Two-electron density-matrix bounds for quartet CoS, (13e, 9o)

The bond length is set to 1.98 Å. H is the Coulomb Hamiltonian of 13 electrons in the 9 natural orbitals of a ⁴A₁ CASSCF/cc-pVDZ solution, with 15 inner orbitals (9 a₁, 3 b₁, 3 b₂) kept full. This finite model is defined by its integrals in double precision, and its lower bounds say nothing about the continuum.

Orbitals (C2v labels; main atomic weights):
1 (a₁): Co 3dδ
2 (a₁): σ; S 3p 69%, Co 4s 29%
3 (b₁), 4 (b₂): π; S 3p 77%, Co 3d 21%
5 (a₁): Co 3dσ
6 (b₁), 7 (b₂): π*; Co 3d 78%, S 3p 21%
8 (a₂): Co 3dδ
9 (a₁): σ*; Co 4s 61%, S 3p 23%

The determinant Φ with occupations |222221110⟩ and unpaired spins up lies at −1778.8664 hartree. E is H's lowest quartet eigenvalue, in millihartree (mEh) from there, and −E will be called the correlation energy. How closely does each positivity condition bound E, and what does it forbid?

Energy bounds are rounded outwards (lower ones down, upper ones up). The gaps and percentages that follow come from the printed numbers, and are rounded down where marked ≥.

⟨H⟩ is linear in the one- and two-electron density matrices (the moments), so its minimum under conditions that every state obeys is a lower bound, here certified in interval arithmetic. The minimizing moments are called the optimum. With annihilators a, occupations n = a†a and their total N, ⟨B†B⟩ ≥ 0 for any linear combination B of monomials aa (D), a†a† (Q) or a†a (G). For aaa (T1) or a†aa (T2), the three-electron terms cancel in ⟨B†B + BB†⟩ ≥ 0. With S_z = S = 3/2, the sum rules are ⟨X(N↑ − 8)⟩ = ⟨X(N↓ − 5)⟩ = ⟨XS₊⟩ = 0 for X = 1 or a†a. They fix 28 ↑↑, 40 ↑↓ and 10 ↓↓ electron pairs, and 0, 4 and 6 hole pairs. The 1,279 distinct moments fill blocks of these sizes.
operators | A₁ | A₂ | B₁ | B₂
D, Q, ΔS_z = 0 | 25 | 16 | 20 | 20
D, Q, ΔS_z = ±1 | 8 | 8 | 10 | 10
G, ΔS_z = 0 | 50 | 32 | 40 | 40
G, ΔS_z = ±1 | 25 | 16 | 20 | 20
T1, ΔS_z = ±1/2 | 80 | 80 | 82 | 82
T1, ΔS_z = ±3/2 | 16 | 24 | 22 | 22
T2, ΔS_z = ±1/2 | 276 | 249 | 264 | 264
T2, ΔS_z = ±3/2 | 80 | 80 | 82 | 82

H couples Φ by V = 124 mEh to a function with occupations |221212111⟩ that lies Δ = 418 above it, so those two alone reach about Δ/2 − √(V² + Δ²/4) = −34. Full CI (240 ⁴A₁ functions) gives a state Ψ with the leading weights |222221110⟩ 0.832, |221212111⟩ 0.038, |222111211⟩ 0.038, |202221112⟩ 0.020, |221122210⟩ 0.013, |222211111⟩ 0.0099 and occupations 1.988, 1.943, 1.921, 1.921, 1.873, 1.079, 1.079, 1.009, 0.187. Another quartet lies only about 5.5 mEh higher, so an optimum may resemble a mixture of states more than Ψ. Ψ proves E ≤ −87.439 and is numerically exact, so a lower bound's gap to that is its own slack. Among cheaper upper bounds, CISD (73 functions) gives −72.8, CISDT (185 functions) gives −85.3 and CISDTQ (238 functions) gives −87.439, with excitations counted by orbital occupations.

In the ladder, Pauli caps each spin orbital at one electron. An eigenvalue is the least value of a condition's mean square over B with coefficients of norm 1, and the last column has those below −10⁻⁵ of the next two conditions, at each optimum.
conditions | E ≥ | gap | gap over −E | seconds | eigenvalues
D | −13475 | 13387.561 | 15311% | 0.8 | Q −2.9, G −18
D+Pauli | −11993 | 11905.561 | 13616% | 0.9 | Q −1.0, G −10
DQ | −853 | 765.561 | 876% | 0.8 | G −1.2, T1 −0.49
DG | −146.8 | 59.361 | 68% | 1.2 | Q −0.17, T1 −0.12
DQG | −105.90 | 18.461 | 21% | 1.3 | T1 −0.062, T2 −0.11
DQG+T1 | −96.66 | 9.221 | 11% | 2.5 | T2 −0.018
DQG+T2 | −88.625 | 1.186 | 1.4% | 18 | T1 −0.0022
DQG+T1+T2 | −88.596 | 1.157 | 1.3% | 19 | –

D alone lets orbital 8 [Co 3dδ] hold 3.11 electrons, and Pauli closes 11% of the D gap.

The D+Pauli optimum violates Q, for example on orbital 8 [Co 3dδ]. For B = a†₈↑a†₈↓, B†B = (1−n₈↑)(1−n₈↓) = 1 − n₈↑ − n₈↓ + n₈↑n₈↓ has the rounded mean 0.000 in Ψ, but −1.000 in that optimum. In all, Q closes 94% of the D+Pauli gap. Imposing this inequality alone gives E ≥ −11936, or 0.5% of the gain from Q.

The DQ optimum violates G, for example on orbitals 1 [Co 3dδ], 2 [σ] and 9 [σ*]. Take B₁ = a†₁↓a₂↓ and B₂ = a†₁↓a₉↓.
rounded mean of | Ψ | DQ
B₁†B₁ = (1−n₁↓)n₂↓ = n₂↓ − n₁↓n₂↓ | 0.011 | 0.071
B₂†B₂ = (1−n₁↓)n₉↓ = n₉↓ − n₁↓n₉↓ | 0.004 | 0.065
B₁†B₂ = (1 − n₁↓)a†₂↓a₉↓ | 0.000 | 0.280
In the last column the cross term's size exceeds the Cauchy–Schwarz limit √(0.071×0.065) = 0.068. For B = B₁ − B₂, ⟨B†B⟩ = 0.071 + 0.065 − 2×0.280 = −0.424, against 0.015 in Ψ. In all, G closes 98% of the DQ gap. Imposing this 2×2 block alone gains next to nothing. All of G on these 3 orbitals gains next to nothing.

The DG optimum violates Q, for example on orbital 1 [Co 3dδ]. For B = a†₁↑a†₁↓, B†B = (1−n₁↑)(1−n₁↓) = 1 − n₁↑ − n₁↓ + n₁↑n₁↓ has the rounded mean 0.000 in Ψ, but −0.045 in that optimum. In all, Q closes 69% of the DG gap. Imposing this inequality alone gives E ≥ −146.1, or 1.7% of the gain from Q.

The DQG optimum violates T1, for example on orbitals 1 [Co 3dδ], 7 [π*] and 8 [Co 3dδ]. For B = a₈↓a₇↓a₁↓ (braces are anticommutators), {B†, B} = n₁↓n₇↓n₈↓ + (1−n₁↓)(1−n₇↓)(1−n₈↓) = 1 − n₁↓ − n₇↓ − n₈↓ + n₁↓n₇↓ + n₁↓n₈↓ + n₇↓n₈↓ has the mean 0.004 in Ψ, but −0.022 in that optimum. In all, T1 closes 50% of the DQG gap. Imposing this inequality alone gives E ≥ −105.74, or 1.7% of the gain from T1. All of T1 on these 3 orbitals gives E ≥ −105.74, or 1.7% of that gain.

The DQG optimum violates T2, for example on orbitals 1 [Co 3dδ], 4 [π], 6, 7 [π*] and 8 [Co 3dδ]. Take B₁ = a†₁↓a₈↓a₇↓ and B₂ = a†₆↓a₇↓a₄↓.
rounded mean of | Ψ | DQG
{B₁†, B₁} = (1−n₁↓)n₇↓n₈↓ + n₁↓(1−n₇↓)(1−n₈↓) = n₁↓ − n₁↓n₇↓ − n₁↓n₈↓ + n₇↓n₈↓ | 0.913 | 0.784
{B₂†, B₂} = n₄↓(1−n₆↓)n₇↓ + (1−n₄↓)n₆↓(1−n₇↓) | 0.010 | −0.002
{B₁†, B₂} = [n₇↓ + (1−n₇↓)]a†₆↓a†₈↓a₄↓a₁↓ = a†₆↓a†₈↓a₄↓a₁↓ | 0.049 | 0.115
The last column's −0.002 for B₂ is already impossible, and the cross term makes it worse. For B = B₁ − 5B₂, ⟨B†B + BB†⟩ = 0.784 − 25×0.002 − 10×0.115 = −0.416, against 0.673 in Ψ. In all, T2 closes 94% of the DQG gap. Imposing this 2×2 block alone gives E ≥ −105.83, or 0.4% of the gain from T2. All of T2 on these 5 orbitals gives E ≥ −105.25, or 3.8% of that gain.

The DQG+T1 optimum violates T2, for example on orbitals 3 [π], 5 [Co 3dσ] and 6 [π*]. For B = a†₅↑a₆↓a₃↓, {B†, B} = n₃↓(1−n₅↑)n₆↓ + (1−n₃↓)n₅↑(1−n₆↓) = n₅↑ − n₃↓n₅↑ + n₃↓n₆↓ − n₅↑n₆↓ has the mean 0.0049 in Ψ, but −0.0018 in that optimum. In all, T2 closes 87% of the DQG+T1 gap. Imposing this inequality alone gains next to nothing. All of T2 on these 3 orbitals gains next to nothing.

The optima's moments, here and above, are uncertified. In this selection, n with no arrow counts both spins, and S is an orbital's spin.
rounded mean of | Ψ | DQG+T1+T2 | DQG+T1 | DQG | DQ
n₁ | 1.988 | 1.957 | 1.894 | 1.797 | 1.648
n₂ | 1.943 | 1.936 | 1.927 | 1.914 | 1.443
n₃, n₄ | 1.921 | 1.916 | 1.901 | 1.879 | 1.508
n₅ | 1.873 | 1.864 | 1.834 | 1.799 | 1.239
n₆, n₇ | 1.079 | 1.087 | 1.128 | 1.144 | 1.561
n₈ | 1.009 | 1.044 | 1.071 | 1.208 | 1.431
n₉ | 0.187 | 0.193 | 0.215 | 0.234 | 1.102
a†₉↑a†₉↓a₂↓a₂↑ | −0.128 | −0.129 | −0.137 | −0.140 | −0.019
a†₉↑a†₉↓a₅↓a₅↑ | −0.069 | −0.070 | −0.096 | −0.110 | −0.128
a†₉↑a†₉↓a₃↓a₃↑ | −0.010 | −0.010 | −0.015 | −0.014 | 0.011
S₆·S₈ | 0.229 | 0.218 | 0.206 | 0.174 | 0.020
S₆·S₇ | 0.217 | 0.212 | 0.194 | 0.201 | −0.008

So −88.596 ≤ E ≤ −87.439. CISD provably holds at least 72.8/105.90 ≥ 68.7% of the correlation energy by DQG, and 72.8/88.596 ≥ 82.1% by DQG+T1+T2.